A lower bound worked in full for the tetrazolide ion (CHN₄⁻), (4e, 4o)

The model geometry is planar C2v, with these bond lengths in Å: C–N1, C–N4 1.33; N1–N2, N3–N4 1.33; N2–N3 1.30; C–H 1.08. Angle: N4–C–N1 112°. H is the Coulomb Hamiltonian of 4 electrons in the 4 natural orbitals of a ¹A₁ CASSCF/cc-pVDZ solution, with 16 inner orbitals (9 a₁, 1 b₁, 6 b₂) kept full.

Orbitals (C2v labels; main atomic weights):
1 (a₂): π(N1–N2, N3–N4); N1/N4 2p 76%, N2/N3 2p 23%
2 (b₁): π(N2–N3); N2/N3 2p 90%, C 2p 9%
3 (a₂): π*(N–N); N2/N3 2p 77%, N1/N4 2p 22%
4 (b₁): π*(C–N); N1/N4 2p 48%, C 2p 41%

With E_pq = Σ_σ a†_pσ a_qσ, and leaving out the constant energy of the nuclei and inner orbitals, H = Σ h_pq E_pq + ½ Σ (pq|rs)(E_pq E_rs − δ_qr E_ps). The integrals below, rounded to whole millihartrees (mEh), define this finite model, whose lower bounds say nothing about the continuum. Those not related to them by permutation symmetry are zero.
h₁₁ = −1207, h₂₂ = −1347, h₃₃ = −991, h₄₄ = −740, h₁₃ = 96, h₂₄ = −92
(11|11) = 398, (22|22) = 480, (33|33) = 489, (44|44) = 406, (11|22) = 336, (11|33) = 363, (11|44) = 378, (22|33) = 471, (22|44) = 303, (33|44) = 324
(12|12) = 39, (13|13) = 74, (14|14) = 92, (23|23) = 134, (24|24) = 35, (34|34) = 44
(11|13) = 24, (11|24) = 6, (12|14) = −13, (12|23) = −69, (12|34) = −29, (13|22) = −91, (13|24) = −38, (13|33) = −79, (13|44) = 43, (14|23) = 13, (14|34) = 48, (22|24) = 65, (23|34) = 54, (24|33) = 64, (24|44) = −21

Enclose its lowest singlet energy E by a trial state and a certificate short enough to check.

Energy bounds are rounded outwards (lower ones down, upper ones up), and floors on eigenvalues and the certificate's constant are rounded down. Gaps come from the printed energies.

The determinant Φ with occupations |2200⟩ has E₀ = 2h₁₁ + 2h₂₂ + (11|11) + (22|22) + 4(11|22) − 2(12|12) = −2964. These orthogonal functions have its spin:
E₃₂²Φ/2, with coupling to Φ (23|23) = 134, lies −2h₂₂ + 2h₃₃ − (22|22) + (33|33) − 4(11|22) + 4(11|33) + 2(12|12) − 2(13|13) = 759 above it
E₃₁E₄₂Φ, with squared norm 4 and coupling to Φ 4(13|24) − 2(14|23) = −178
E₄₁²Φ/2, with coupling to Φ (14|14) = 92
E₃₁²Φ/2, with coupling to Φ (13|13) = 74
E₃₁²E₄₂²Φ/4, with coupling to Φ 0
On Φ and these, H − E₀ has the lower triangle [0; 134, 759; −178, 32, 3234; 92, 0, 32, 818; 74, 39, −94, 44, 873; 0, 92, −178, 134, 35, 1605]. The coefficients 1, −0.17, 0.05, −0.11, −0.06, 0.03 give E ≤ −2964 − 49.4132/1.0555 ≤ −3010.81. Full CI, which is numerically exact, gives E ≤ −3011.510, so the correlation energy E₀ − E is 47.510 mEh.

On 4 electrons, H is a sum over pairs of K = (h + h′)/3 + v, where h and h′ act on the pair's two electrons and v is their repulsion. A singlet has on average 3 singlet and 3 triplet pairs. Each costs at least K's lowest eigenvalue for its spin (the D condition). The normalized pair 11 has 2×(−1207)/3 + 398 = −406.7, and 12 has (−1207 − 1347)/3 + 336 ± 39. Here are K's blocks, as rounded lower triangles, each with a floor on its eigenvalues that was proved by exact elimination.
Singlet 11, 13, 22, 24, 33, 44: [−406.7; 79.2, −295.7; 39.0, −97.6, −418.0; −18.4, −16.0, 48.6, −357.7; 74.0, −66.5, 134.0, 76.4, −171.7; 92.0, 67.9, 35.0, −73.1, 44.0, −87.3] ≥ −530.5
Singlet 12, 14, 23, 34: [−476.3; −37.7, −179.0; −128.0, −67.0, −174.3; −25.0, 123.0, 87.3, −209.0] ≥ −536.3
Triplet 12, 14, 23, 34: [−554.3; −11.7, −363.0; −10.0, 9.0, −442.3; −51.0, 27.0, 20.7, −297.0] ≥ −564.6
Triplet 13, 24: [−443.7; −42.0, −427.7] ≥ −478.5
So E ≥ −3×536.3 − 3×564.6 = −3302.7, a gap of 613% of the correlation energy.

Holes give the Q condition. The full shell has the Fock elements F₁₁ = −1207 + 398 + 2×336 − 39 + 2×363 − 74 + 2×378 − 92 = 1140, F₂₂ = −1347 + 480 + 2×336 − 39 + 2×471 − 134 + 2×303 − 35 = 1145, F₃₃ = −991 + 489 + 2×363 − 74 + 2×471 − 134 + 2×324 − 44 = 1562, F₄₄ = −740 + 406 + 2×378 − 92 + 2×303 − 35 + 2×324 − 44 = 1505, F₁₃ = −34 and F₂₄ = 51, and the energy tr(h + F) = 1067. Its 4 holes have −F for h and the same repulsion, and form 3 singlet and 3 triplet pairs.
Singlet 11, 13, 22, 24, 33, 44: [−362.0; 50.0, −463.7; 39.0, −97.6, −283.3; −18.4, −16.0, 67.9, −545.3; 74.0, −95.7, 134.0, 76.4, −552.3; 92.0, 67.9, 35.0, −53.7, 44.0, −597.3] ≥ −715.6
Singlet 12, 14, 23, 34: [−386.7; −24.0, −411.7; −148.7, −67.0, −297.3; −25.0, 102.3, 101.0, −654.3] ≥ −726.8
Triplet 12, 14, 23, 34: [−464.7; 2.0, −595.7; 10.7, 9.0, −565.3; −51.0, 6.3, 7.0, −742.3] ≥ −752.1
Triplet 13, 24: [−611.7; −42.0, −615.3] ≥ −655.6
So E ≥ 1067 − 3×726.8 − 3×752.1 = −3369.7, a gap of 754%.

Subtracting squares first does better. Let γ_pq = ⟨E_pq⟩ and Γ_pq,rs = Σ_στ ⟨a†_pσ a†_qτ a_sτ a_rσ⟩ = Γ_qp,sr = Γ_rs,pq in a real state, so that ⟨H⟩ = Σ h_pq γ_pq + ½ Σ (pr|qs) Γ_pq,rs. ‖B‖² is ⟨B†B⟩ summed over any spin components, P†_pq = a†_p↑a†_q↓ + a†_q↑a†_p↓ (one term if p = q), and σ_pq = a†_p σ a_q with Pauli's matrices.
s₁ = ‖P†₂₂ − 0.49P†₁₃ + 0.37P†₂₄ + 0.17P†₃₃‖² = 1.7829 − 0.2401γ₁₁ − 1.1369γ₂₂ − 0.269γ₃₃ − 0.1369γ₄₄ + 0.1666γ₁₃ − 0.74γ₂₄ + 0.2401Γ₁₃,₁₃ + 0.2401Γ₁₃,₃₁ + 0.5Γ₂₂,₂₂ + 0.1369Γ₂₄,₂₄ + 0.1369Γ₂₄,₄₂ + 0.01445Γ₃₃,₃₃ − 0.98Γ₁₃,₂₂ − 0.3626Γ₁₃,₂₄ − 0.1666Γ₁₃,₃₃ − 0.3626Γ₁₃,₄₂ + 0.74Γ₂₂,₂₄ + 0.17Γ₂₂,₃₃ + 0.1258Γ₂₄,₃₃
s₂ = ‖P†₂₃ − 0.48P†₁₂ + 0.04P†₃₄‖² = 2.464 − 0.2304γ₁₁ − 1.2304γ₂₂ − 1.0016γ₃₃ − 0.0016γ₄₄ + 0.96γ₁₃ − 0.08γ₂₄ + 0.2304Γ₁₂,₁₂ + 0.2304Γ₁₂,₂₁ + Γ₂₃,₂₃ + Γ₂₃,₃₂ + 0.0016Γ₃₄,₃₄ + 0.0016Γ₃₄,₄₃ − 0.96Γ₁₂,₂₃ − 0.96Γ₁₂,₃₂ − 0.0384Γ₁₂,₃₄ − 0.0384Γ₁₂,₄₃ + 0.08Γ₂₃,₃₄ + 0.08Γ₂₃,₄₃
s₃ = ‖P†₁₁ + 0.84P†₁₃ − 0.37P†₂₄ + 0.13P†₄₄‖² = 2.7019 − 1.7056γ₁₁ − 0.1369γ₂₂ − 0.7056γ₃₃ − 0.1538γ₄₄ − 1.68γ₁₃ + 0.0962γ₂₄ + 0.5Γ₁₁,₁₁ + 0.7056Γ₁₃,₁₃ + 0.7056Γ₁₃,₃₁ + 0.1369Γ₂₄,₂₄ + 0.1369Γ₂₄,₄₂ + 0.00845Γ₄₄,₄₄ + 1.68Γ₁₁,₁₃ − 0.74Γ₁₁,₂₄ + 0.13Γ₁₁,₄₄ − 0.6216Γ₁₃,₂₄ − 0.6216Γ₁₃,₄₂ + 0.2184Γ₁₃,₄₄ − 0.0962Γ₂₄,₄₄
s₄ = ‖E₁₄ + 0.73E₂₃ + 0.21E₃₂ + 0.19E₄₁‖² = 0.0361γ₁₁ + 0.0441γ₂₂ + 0.5329γ₃₃ + γ₄₄ + 1.0361Γ₁₄,₄₁ + 0.577Γ₂₃,₃₂ + 0.38Γ₁₁,₄₄ + 0.6974Γ₁₂,₄₃ + 1.5398Γ₁₃,₄₂ + 0.3066Γ₂₂,₃₃
s₅ = ‖P†₂₂ + 0.82P†₁₁ + 0.25P†₃₃ + 0.11P†₄₄‖² = 1.747 − 0.6724γ₁₁ − γ₂₂ − 0.0625γ₃₃ − 0.0121γ₄₄ + 0.3362Γ₁₁,₁₁ + 0.5Γ₂₂,₂₂ + 0.03125Γ₃₃,₃₃ + 0.00605Γ₄₄,₄₄ + 0.82Γ₁₁,₂₂ + 0.205Γ₁₁,₃₃ + 0.0902Γ₁₁,₄₄ + 0.25Γ₂₂,₃₃ + 0.11Γ₂₂,₄₄ + 0.0275Γ₃₃,₄₄
s₆ = ‖E₁₂ − 0.64E₂₁ − 0.26E₁₄‖² = 0.4096γ₁₁ + γ₂₂ + 0.0676γ₄₄ − 0.52γ₂₄ + 1.4096Γ₁₂,₂₁ + 0.0676Γ₁₄,₄₁ − 1.28Γ₁₁,₂₂ + 0.3328Γ₁₁,₂₄ − 0.52Γ₁₂,₄₁
s₇ = ‖E₂₄ − 0.83E₁₃ − 0.25E₃₁ + 0.15E₄₂‖² = 0.0625γ₁₁ + 0.0225γ₂₂ + 0.6889γ₃₃ + γ₄₄ + 0.7514Γ₁₃,₃₁ + 1.0225Γ₂₄,₄₂ + 0.415Γ₁₁,₃₃ − 0.749Γ₁₂,₃₄ − 1.735Γ₁₄,₃₂ + 0.3Γ₂₂,₄₄
s₈ = ‖σ₂₃ − σ₁₄ − 0.24σ₃₂ + 0.2σ₄₁‖² = 0.12γ₁₁ + 0.1728γ₂₂ + 3γ₃₃ + 3γ₄₄ − 2.08Γ₁₄,₁₄ − 1.04Γ₁₄,₄₁ − 2.1152Γ₂₃,₂₃ − 1.0576Γ₂₃,₃₂ + 1.2Γ₁₁,₄₄ − 1.76Γ₁₂,₃₄ − 0.88Γ₁₂,₄₃ + 4.192Γ₁₃,₂₄ + 2.096Γ₁₃,₄₂ + 1.44Γ₂₂,₃₃

In ⟨H⟩ − 125.3s₁ − 134.1s₂ − 52s₃ − 79s₄ − 99.9s₅ − 37.9s₆ − 48s₇ − 10s₈, these coefficients change:
constant: −1.7829×125.3 − 2.464×134.1 − 2.7019×52 − 1.747×99.9 ≥ −868.85
γ₁₁: −1207 + 0.2401×125.3 + 0.2304×134.1 + 1.7056×52 − 0.0361×79 + 0.6724×99.9 − 0.4096×37.9 − 0.0625×48 − 0.12×10 ≈ −1012.73
γ₂₂: −1347 + 1.1369×125.3 + 1.2304×134.1 + 0.1369×52 − 0.0441×79 + 99.9 − 37.9 − 0.0225×48 − 0.1728×10 ≈ −976.72
γ₃₃: −991 + 0.269×125.3 + 1.0016×134.1 + 0.7056×52 − 0.5329×79 + 0.0625×99.9 − 0.6889×48 − 3×10 ≈ −885.21
γ₄₄: −740 + 0.1369×125.3 + 0.0016×134.1 + 0.1538×52 − 79 + 0.0121×99.9 − 0.0676×37.9 − 48 − 3×10 ≈ −872.99
γ₁₃: 192 − 0.1666×125.3 − 0.96×134.1 + 1.68×52 ≈ 129.75
γ₂₄: −184 + 0.74×125.3 + 0.08×134.1 − 0.0962×52 + 0.52×37.9 ≈ −65.84
Γ₁₁,₁₁: 199 − 0.5×52 − 0.3362×99.9 ≈ 139.41
Γ₁₂,₁₂: 336 − 0.2304×134.1 ≈ 305.1
Γ₁₂,₂₁: 39 − 0.2304×134.1 − 1.4096×37.9 ≈ −45.32
Γ₁₃,₁₃: 363 − 0.2401×125.3 − 0.7056×52 ≈ 296.22
Γ₁₃,₃₁: 74 − 0.2401×125.3 − 0.7056×52 − 0.7514×48 ≈ −28.84
Γ₁₄,₁₄: 378 + 2.08×10 = 398.8
Γ₁₄,₄₁: 92 − 1.0361×79 − 0.0676×37.9 + 1.04×10 ≈ 17.99
Γ₂₂,₂₂: 240 − 0.5×125.3 − 0.5×99.9 = 127.4
Γ₂₃,₂₃: 471 − 134.1 + 2.1152×10 ≈ 358.05
Γ₂₃,₃₂: 134 − 134.1 − 0.577×79 + 1.0576×10 ≈ −35.11
Γ₂₄,₂₄: 303 − 0.1369×125.3 − 0.1369×52 ≈ 278.73
Γ₂₄,₄₂: 35 − 0.1369×125.3 − 0.1369×52 − 1.0225×48 ≈ −38.35
Γ₃₃,₃₃: 244.5 − 0.01445×125.3 − 0.03125×99.9 ≈ 239.57
Γ₃₄,₃₄: 324 − 0.0016×134.1 ≈ 323.79
Γ₃₄,₄₃: 44 − 0.0016×134.1 ≈ 43.79
Γ₄₄,₄₄: 203 − 0.00845×52 − 0.00605×99.9 ≈ 201.96
Γ₁₁,₁₃: 48 − 1.68×52 = −39.36
Γ₁₁,₂₂: 39 − 0.82×99.9 + 1.28×37.9 ≈ 5.59
Γ₁₁,₂₄: −26 + 0.74×52 − 0.3328×37.9 ≈ −0.13
Γ₁₁,₃₃: 74 − 0.205×99.9 − 0.415×48 ≈ 33.6
Γ₁₁,₄₄: 92 − 0.13×52 − 0.38×79 − 0.0902×99.9 − 1.2×10 ≈ 34.21
Γ₁₂,₂₃: −138 + 0.96×134.1 ≈ −9.26
Γ₁₂,₃₂: −182 + 0.96×134.1 ≈ −53.26
Γ₁₂,₃₄: −76 + 0.0384×134.1 + 0.749×48 + 1.76×10 ≈ −17.3
Γ₁₂,₄₁: −26 + 0.52×37.9 ≈ −6.29
Γ₁₂,₄₃: 26 + 0.0384×134.1 − 0.6974×79 + 0.88×10 ≈ −15.15
Γ₁₃,₂₂: −138 + 0.98×125.3 ≈ −15.21
Γ₁₃,₂₄: −58 + 0.3626×125.3 + 0.6216×52 − 4.192×10 ≈ −22.16
Γ₁₃,₃₃: −158 + 0.1666×125.3 ≈ −137.13
Γ₁₃,₄₂: 26 + 0.3626×125.3 + 0.6216×52 − 1.5398×79 − 2.096×10 ≈ −38.85
Γ₁₃,₄₄: 96 − 0.2184×52 ≈ 84.64
Γ₁₄,₃₂: −76 + 1.735×48 = 7.28
Γ₂₂,₂₄: 130 − 0.74×125.3 ≈ 37.28
Γ₂₂,₃₃: 134 − 0.17×125.3 − 0.3066×79 − 0.25×99.9 − 1.44×10 ≈ 49.1
Γ₂₂,₄₄: 35 − 0.11×99.9 − 0.3×48 ≈ 9.61
Γ₂₃,₃₄: 108 − 0.08×134.1 ≈ 97.27
Γ₂₃,₄₃: 128 − 0.08×134.1 ≈ 117.27
Γ₂₄,₃₃: 108 − 0.1258×125.3 ≈ 92.24
Γ₂₄,₄₄: −42 + 0.0962×52 ≈ −37
Γ₃₃,₄₄: 44 − 0.0275×99.9 ≈ 41.25
Sharing each, unrounded, among its equal moments gives new integrals, and a new K.
Singlet 11, 13, 22, 24, 33, 44: [−396.33; 2.75, −365.27; 5.59, −10.75, −396.35; −0.09, −30.51, 10.84, −376.19; 33.60, −66.38, 49.10, 65.22, −111.01; 34.21, 59.85, 9.61, −41.68, 41.25, −178.08] ≥ −404.83
Singlet 12, 14, 23, 34: [−403.37; −8.12, −211.79; −9.64, −25.36, −297.70; −16.22, 112.62, 96.30, −218.50] ≥ −404.82
Triplet 12, 14, 23, 34: [−312.73; −1.83, −247.76; 0.38, −32.64, −227.49; −1.08, 16.62, 0.97, −306.07] ≥ −312.99
Triplet 13, 24: [−307.58; 8.34, −299.49] ≥ −312.81
So E ≥ −868.85 − 3×404.83 − 3×312.99 = −3022.31, a gap of 23%, and with the short trial state −3022.31 ≤ E ≤ −3010.81.

What each square buys, with the weights optimized afresh each time:
square | E ≥ with those up to it | E ≥ with all but it
s₁ | −3216 | −3121.7
s₂ | −3183.7 | −3167.3
s₃ | −3124.4 | −3087.3
s₄ | −3111.7 | −3078.4
s₅ | −3092.3 | −3104.8
s₆ | −3058.0 | −3080.9
s₇ | −3034.8 | −3049.3
s₈ | −3021.8 | −3034.8

A semidefinite program over all squares of aa, a†a† and a†a (DQG) certifies −3013.94 (a gap of 5.1%, in 0.04 s). Adding T1 and T2′, the sums of two squares of cubic operators whose three-electron terms cancel, gives −3011.513 (a gap of 0.0063%, in 0.1 s).